Three-index conditions on a few orbitals: quintet MoS, (10e, 9o)

The bond length is set to 2.13 Å. H is the Coulomb Hamiltonian of 10 electrons in the 9 natural orbitals of a ⁵B₁ CASSCF/def2-SVP (core potential on Mo) solution, with 10 inner orbitals (6 a₁, 2 b₁, 2 b₂) kept full. This finite model is defined by its integrals in double precision, and its lower bounds say nothing about the continuum.

Orbitals (C2v labels; main atomic weights):
1 (b₂): π; S 3p 84%, Mo 4d 15%
2 (a₁): σ; S 3p 73%, Mo 4d 23%
3 (b₁): π; S 3p 65%, Mo 4d 34%
4 (b₂): π*; Mo 4d 84%, S 3p 13%
5 (a₁): σ on Mo; Mo 5s 50%, Mo 4d 45%
6 (a₁): Mo 4d
7 (a₂): Mo 4dδ
8 (b₁): π*; Mo 4d 64%, S 3p 34%
9 (a₁): σ*; Mo 4d 33%, Mo 5s 32%

The determinant Φ with occupations |222111100⟩ and unpaired spins up lies at −464.9008 hartree. E is H's lowest quintet eigenvalue, in millihartree (mEh) from there, and −E will be called the correlation energy. On which orbitals must T1 and T2′ be imposed to mend the DQG lower bound?

Energy bounds are rounded outwards (lower ones down, upper ones up). The gaps and percentages that follow come from the printed numbers.

⟨H⟩ is linear in the one- and two-electron density matrices (the moments), so its minimum under conditions that every state obeys is a lower bound, here certified in interval arithmetic. The minimizing moments are called the optimum. With annihilators a, occupations n = a†a and their total N, ⟨B†B⟩ ≥ 0 for any linear combination B of monomials aa (D), a†a† (Q) or a†a (G). For aaa (T1) or a†aa (T2), the three-electron terms cancel in ⟨B†B + BB†⟩ ≥ 0. T2′ is ⟨B†B + CC†⟩ ≥ 0, where C is of type a†aa and B adds single annihilators to it. With S_z = S = 2, the sum rules are ⟨X(N↑ − 7)⟩ = ⟨X(N↓ − 3)⟩ = ⟨XS₊⟩ = 0 for X = 1 or a†a.

Full CI (670 ⁵B₁ functions) gives a state Ψ with the leading weights |222111100⟩ 0.857, |221111110⟩ 0.047, |220111120⟩ 0.033, |211111111⟩ 0.021, |212111101⟩ 0.011, |121211110⟩ 0.0086 and occupations 1.982, 1.939, 1.845, 1.016, 1.002, 1.000, 1.000, 0.156, 0.060. Ψ proves E ≤ −82.640 and is numerically exact, so a lower bound's gap to that is its own slack. DQG gives E ≥ −87.14 in 3.7 s, a gap of 4.50 mEh, or 5.4% of the correlation energy.

Restricted to k orbitals, T1 and T2′ are matrices with one row for each operator, or C(2k,3) + 2k C(2k,2) + 2k rows. The DQG optimum, with (uncertified) occupations 1.978, 1.929, 1.833, 1.012, 1.002, 0.999, 0.999, 0.176, 0.072, violates them by over 10⁻⁵ on 6 of the 36 pairs, 44 of the 84 triples and 116 of the 126 quadruples of orbitals. An eigenvalue is the least value of a condition's mean square over B with coefficients of norm 1. Each line below adds the conditions on one of the most violated sets to DQG, or on all sets of a size at once, as separate matrices.
orbitals | rows | lowest eigenvalue | E ≥ | DQG gap closed
{1,4} | 32 | −0.0013 | −87.13 | 0.2%
{4,6} | 32 | −0.00093 | −87.13 | 0.2%
{1,4,6} | 116 | −0.0018 | −87.11 | 0.7%
{1,4,8} | 116 | −0.0017 | −87.13 | 0.2%
{1,4,7} | 116 | −0.0017 | −87.12 | 0.4%
{2,3,8,9} | 288 | −0.0038 | −86.91 | 5.1%
{1,3,4,8} | 288 | −0.0031 | −87.03 | 2.4%
{1,2,4,9} | 288 | −0.0020 | −87.09 | 1.1%
{1,2,4,6} | 288 | −0.0020 | −87.10 | 0.9%
all pairs | 1152 | – | −87.12 | 0.4%

Now grow the best of those quadruples, 2 [σ], 3 [π], 8 [π*] and 9 [σ*], by adding each time the orbital that exposes the lowest eigenvalue. The DQG optimum violates T1 on the set. Take B₁ = a₉↑a₈↓a₈↑, B₂ = a₈↓a₈↑a₂↑, B₃ = a₈↑a₃↓a₂↑ and B₄ = a₉↑a₈↑a₃↓ (braces are anticommutators).
rounded mean of | Ψ | DQG
{B₁†, B₁} = n₈↑n₈↓n₉↑ + (1−n₈↑)(1−n₈↓)(1−n₉↑) = 1 − n₈↑ − n₈↓ − n₉↑ + n₈↑n₈↓ + n₈↑n₉↑ + n₈↓n₉↑ | 0.8622 | 0.8510
{B₂†, B₂} = n₂↑n₈↑n₈↓ + (1−n₂↑)(1−n₈↑)(1−n₈↓) | 0.0523 | 0.0643
{B₃†, B₃} = n₂↑n₃↓n₈↑ + (1−n₂↑)(1−n₃↓)(1−n₈↑) | 0.0432 | 0.0488
{B₄†, B₄} = n₃↓n₈↑n₉↑ + (1−n₃↓)(1−n₈↑)(1−n₉↑) | 0.0213 | 0.0172
{B₁†, B₂} = [n₈↑n₈↓ − (1−n₈↑)(1−n₈↓)]a†₉↑a₂↑ = −(1 − n₈↑ − n₈↓)a†₉↑a₂↑ | −0.0707 | −0.0765
{B₁†, B₃} = [n₈↑ + (1−n₈↑)]a†₈↓a†₉↑a₃↓a₂↑ = a†₈↓a†₉↑a₃↓a₂↑ | 0.0754 | 0.0832
{B₁†, B₄} = −[n₈↑n₉↑ − (1−n₈↑)(1−n₉↑)]a†₈↓a₃↓ = (1 − n₈↑ − n₉↑)a†₈↓a₃↓ | −0.0990 | −0.0971
{B₂†, B₃} = −[n₂↑n₈↑ − (1−n₂↑)(1−n₈↑)]a†₈↓a₃↓ = (1 − n₂↑ − n₈↑)a†₈↓a₃↓ | 0.0231 | 0.0275
{B₂†, B₄} = [n₈↑ + (1−n₈↑)]a†₂↑a†₈↓a₉↑a₃↓ = a†₂↑a†₈↓a₉↑a₃↓ | −0.0105 | −0.0107
{B₃†, B₄} = [n₃↓n₈↑ − (1−n₃↓)(1−n₈↑)]a†₂↑a₉↑ = −(1 − n₃↓ − n₈↑)a†₂↑a₉↑ | −0.0158 | −0.0164
For B = B₁ + 3B₂ − B₃ + 6B₄, the last column gives ⟨B†B + BB†⟩ = 0.8510 + 9×0.0643 + 0.0488 + 36×0.0172 − 6×0.0765 − 2×0.0832 − 12×0.0971 − 6×0.0275 − 36×0.0107 + 12×0.0164 = −0.0463, against 0.0529 in Ψ.
The DQG optimum violates T2′ on the set. Take B₁ = a†₈↑a₂↓a₂↑, B₂ = a†₃↑a₂↓a₂↑ and B₃ = a†₈↑a₉↓a₂↑.
rounded mean of | Ψ | DQG
{B₁†, B₁} = n₂↑n₂↓(1−n₈↑) + (1−n₂↑)(1−n₂↓)n₈↑ = n₈↑ + n₂↑n₂↓ − n₂↑n₈↑ − n₂↓n₈↑ | 0.8730 | 0.8617
{B₂†, B₂} = n₂↑n₂↓(1−n₃↑) + (1−n₂↑)(1−n₂↓)n₃↑ | 0.0692 | 0.0802
{B₃†, B₃} = n₂↑(1−n₈↑)n₉↓ + (1−n₂↑)n₈↑(1−n₉↓) | 0.0106 | 0.0068
{B₁†, B₂} = −[n₂↑n₂↓ − (1−n₂↑)(1−n₂↓)]a†₃↑a₈↑ = (1 − n₂↑ − n₂↓)a†₃↑a₈↑ | −0.1452 | −0.1498
{B₁†, B₃} = [n₂↑(1−n₈↑) − (1−n₂↑)n₈↑]a†₂↓a₉↓ = (n₂↑ − n₈↑)a†₂↓a₉↓ | −0.0358 | −0.0389
{B₂†, B₃} = [n₂↑ + (1−n₂↑)]a†₂↓a†₈↑a₉↓a₃↑ = a†₂↓a†₈↑a₉↓a₃↑ | −0.0115 | −0.0119
For B = B₁ + 3B₂ + 8B₃, the last column gives ⟨B†B + BB†⟩ = 0.8617 + 9×0.0802 + 64×0.0068 − 6×0.1498 − 16×0.0389 − 48×0.0119 = −0.0737, against 0.1782 in Ψ. With 288 rows on {2,3,8,9} (3.5 s), E ≥ −86.91: 5.1% of the DQG gap is closed.

Adding orbital 1, 4, 5, 6 or 7 would expose an eigenvalue of −0.00062, −0.00070, −0.0021, −0.0014 or −0.00041, so 5 [σ on Mo] is next. The previous optimum violates T1 on the enlarged set. Take B₁ = a₉↑a₅↓a₂↑ and B₂ = a₉↑a₅↓a₅↑.
rounded mean of | Ψ | optimum
{B₁†, B₁} = n₂↑n₅↓n₉↑ + (1−n₂↑)(1−n₅↓)(1−n₉↑) = 1 − n₂↑ − n₅↓ − n₉↑ + n₂↑n₅↓ + n₂↑n₉↑ + n₅↓n₉↑ | 0.0022 | 0.0027
{B₂†, B₂} = n₅↑n₅↓n₉↑ + (1−n₅↑)(1−n₅↓)(1−n₉↑) | 0.0008 | 0.0005
{B₁†, B₂} = [n₅↓n₉↑ − (1−n₅↓)(1−n₉↑)]a†₂↑a₅↑ = −(1 − n₅↓ − n₉↑)a†₂↑a₅↑ | 0.0010 | 0.0019
In the last column the cross term's size exceeds the Cauchy–Schwarz limit √(0.0027×0.0005) = 0.0012. For B = B₁ − 2B₂, ⟨B†B + BB†⟩ = 0.0027 + 4×0.0005 − 4×0.0019 = −0.0029, against 0.0014 in Ψ.
The previous optimum violates T2′ on the enlarged set. Take B₁ = a†₈↓a₉↑a₅↓, B₂ = a†₃↓a₉↑a₂↓, B₃ = a†₃↑a₉↑a₅↑ and B₄ = a†₃↑a₉↑a₂↑.
rounded mean of | Ψ | optimum
{B₁†, B₁} = n₅↓(1−n₈↓)n₉↑ + (1−n₅↓)n₈↓(1−n₉↑) = n₈↓ − n₅↓n₈↓ + n₅↓n₉↑ − n₈↓n₉↑ | 0.05361 | 0.05839
{B₂†, B₂} = n₂↓(1−n₃↓)n₉↑ + (1−n₂↓)n₃↓(1−n₉↑) | 0.02045 | 0.02339
{B₃†, B₃} = (1−n₃↑)n₅↑n₉↑ + n₃↑(1−n₅↑)(1−n₉↑) | 0.00945 | 0.00806
{B₄†, B₄} = n₂↑(1−n₃↑)n₉↑ + (1−n₂↑)n₃↑(1−n₉↑) | 0.00192 | 0.00209
{B₁†, B₂} = [n₉↑ + (1−n₉↑)]a†₃↓a†₅↓a₈↓a₂↓ = a†₃↓a†₅↓a₈↓a₂↓ | 0.00722 | 0.00787
{B₁†, B₃} = [n₉↑ + (1−n₉↑)]a†₃↑a†₅↓a₈↓a₅↑ = a†₃↑a†₅↓a₈↓a₅↑ | −0.01152 | −0.01199
{B₁†, B₄} = [n₉↑ + (1−n₉↑)]a†₃↑a†₅↓a₈↓a₂↑ = a†₃↑a†₅↓a₈↓a₂↑ | 0.00090 | 0.00213
{B₂†, B₃} = [n₉↑ + (1−n₉↑)]a†₂↓a†₃↑a₅↑a₃↓ = a†₂↓a†₃↑a₅↑a₃↓ | −0.00176 | −0.00183
{B₂†, B₄} = −[n₉↑ + (1−n₉↑)]a†₂↓a†₃↑a₃↓a₂↑ = −a†₂↓a†₃↑a₃↓a₂↑ | 0.00353 | 0.00441
{B₃†, B₄} = [(1−n₃↑)n₉↑ − n₃↑(1−n₉↑)]a†₅↑a₂↑ = −(n₃↑ − n₉↑)a†₅↑a₂↑ | 0.00138 | 0.00249
For B = B₁ + B₂ + 4B₃ − 7B₄, the last column gives ⟨B†B + BB†⟩ = 0.05839 + 0.02339 + 16×0.00806 + 49×0.00209 + 2×0.00787 − 8×0.01199 − 14×0.00213 − 8×0.00183 − 14×0.00441 − 56×0.00249 = −0.01267, against 0.08824 in Ψ. With 580 rows on {2,3,5,8,9} (4.9 s), E ≥ −86.64: 11% of the DQG gap is closed.

Adding orbital 1, 4, 6 or 7 would expose an eigenvalue of −0.0012, −0.0012, −0.0018 or −0.00084, so 6 [Mo 4d] is next. The previous optimum violates T2′ on the enlarged set. Take B₁ = a†₉↑a₆↓a₅↑ and B₂ = a†₉↑a₆↓a₆↑.
rounded mean of | Ψ | optimum
{B₁†, B₁} = n₅↑n₆↓(1−n₉↑) + (1−n₅↑)(1−n₆↓)n₉↑ = n₉↑ + n₅↑n₆↓ − n₅↑n₉↑ − n₆↓n₉↑ | 0.00677 | 0.00622
{B₂†, B₂} = n₆↑n₆↓(1−n₉↑) + (1−n₆↑)(1−n₆↓)n₉↑ | 0.00060 | 0.00018
{B₁†, B₂} = [n₆↓(1−n₉↑) − (1−n₆↓)n₉↑]a†₅↑a₆↑ = (n₆↓ − n₉↑)a†₅↑a₆↑ | 0.00101 | 0.00152
In the last column the cross term's size exceeds the Cauchy–Schwarz limit √(0.00622×0.00018) = 0.00106. For B = B₁ − 3B₂, ⟨B†B + BB†⟩ = 0.00622 + 9×0.00018 − 6×0.00152 = −0.00128, against 0.00611 in Ψ. With 1,024 rows on {2,3,5,6,8,9} (7.9 s), E ≥ −86.43: 16% of the DQG gap is closed.

Adding orbital 1, 4 or 7 would expose an eigenvalue of −0.0012, −0.0012 or −0.00097, so 1 [π] is next. The previous optimum violates T2′ on the enlarged set. Take B₁ = a†₁↓a₉↓a₆↑, B₂ = a†₁↓a₆↓a₅↑, B₃ = a†₁↓a₆↑a₅↓ and B₄ = a†₁↓a₆↓a₆↑.
rounded mean of | Ψ | optimum
{B₁†, B₁} = (1−n₁↓)n₆↑n₉↓ + n₁↓(1−n₆↑)(1−n₉↓) = n₁↓ − n₁↓n₆↑ − n₁↓n₉↓ + n₆↑n₉↓ | 0.008041 | 0.008312
{B₂†, B₂} = (1−n₁↓)n₅↑n₆↓ + n₁↓(1−n₅↑)(1−n₆↓) | 0.005524 | 0.006235
{B₃†, B₃} = (1−n₁↓)n₅↓n₆↑ + n₁↓(1−n₅↓)(1−n₆↑) | 0.005734 | 0.005181
{B₄†, B₄} = (1−n₁↓)n₆↑n₆↓ + n₁↓(1−n₆↑)(1−n₆↓) | 0.000688 | 0.000453
{B₁†, B₂} = [(1−n₁↓) + n₁↓]a†₆↑a†₉↓a₆↓a₅↑ = a†₆↑a†₉↓a₆↓a₅↑ | 0.000155 | −0.000006
{B₁†, B₃} = −[(1−n₁↓)n₆↑ − n₁↓(1−n₆↑)]a†₉↓a₅↓ = (n₁↓ − n₆↑)a†₉↓a₅↓ | 0.000897 | 0.001087
{B₁†, B₄} = [(1−n₁↓)n₆↑ − n₁↓(1−n₆↑)]a†₉↓a₆↓ = −(n₁↓ − n₆↑)a†₉↓a₆↓ | 0.000456 | 0.000414
{B₂†, B₃} = [(1−n₁↓) + n₁↓]a†₅↑a†₆↓a₆↑a₅↓ = a†₅↑a†₆↓a₆↑a₅↓ | 0.004882 | 0.004794
{B₂†, B₄} = [(1−n₁↓)n₆↓ − n₁↓(1−n₆↓)]a†₅↑a₆↑ = −(n₁↓ − n₆↓)a†₅↑a₆↑ | −0.000467 | −0.000310
{B₃†, B₄} = −[(1−n₁↓)n₆↑ − n₁↓(1−n₆↑)]a†₅↓a₆↓ = (n₁↓ − n₆↑)a†₅↓a₆↓ | −0.000879 | −0.001010
For B = B₁ + 2B₂ − 3B₃ − 6B₄, the last column gives ⟨B†B + BB†⟩ = 0.008312 + 4×0.006235 + 9×0.005181 + 36×0.000453 − 4×0.000006 − 6×0.001087 − 12×0.000414 − 12×0.004794 + 24×0.000310 − 36×0.001010 = −0.001773, against 0.017257 in Ψ. With 1,652 rows on {1,2,3,5,6,8,9} (12 s), E ≥ −86.27: 19% of the DQG gap is closed.

Adding orbital 4 or 7 would expose an eigenvalue of −0.0039 or −0.0014, so 4 [π*] is next. With 2,496 rows on {1,2,3,4,5,6,8,9} (23 s), E ≥ −84.374: 61% of the DQG gap is closed.

Orbital 7 [Mo 4dδ] comes last. With 3,588 rows on {1,2,3,4,5,6,7,8,9} (50 s), E ≥ −83.202: 88% of the DQG gap is closed, and 0.562 mEh (0.68% of the correlation energy) is left.

So 8 of the 9 orbitals, with 70% of the rows, bring 70% of what all 9 gain.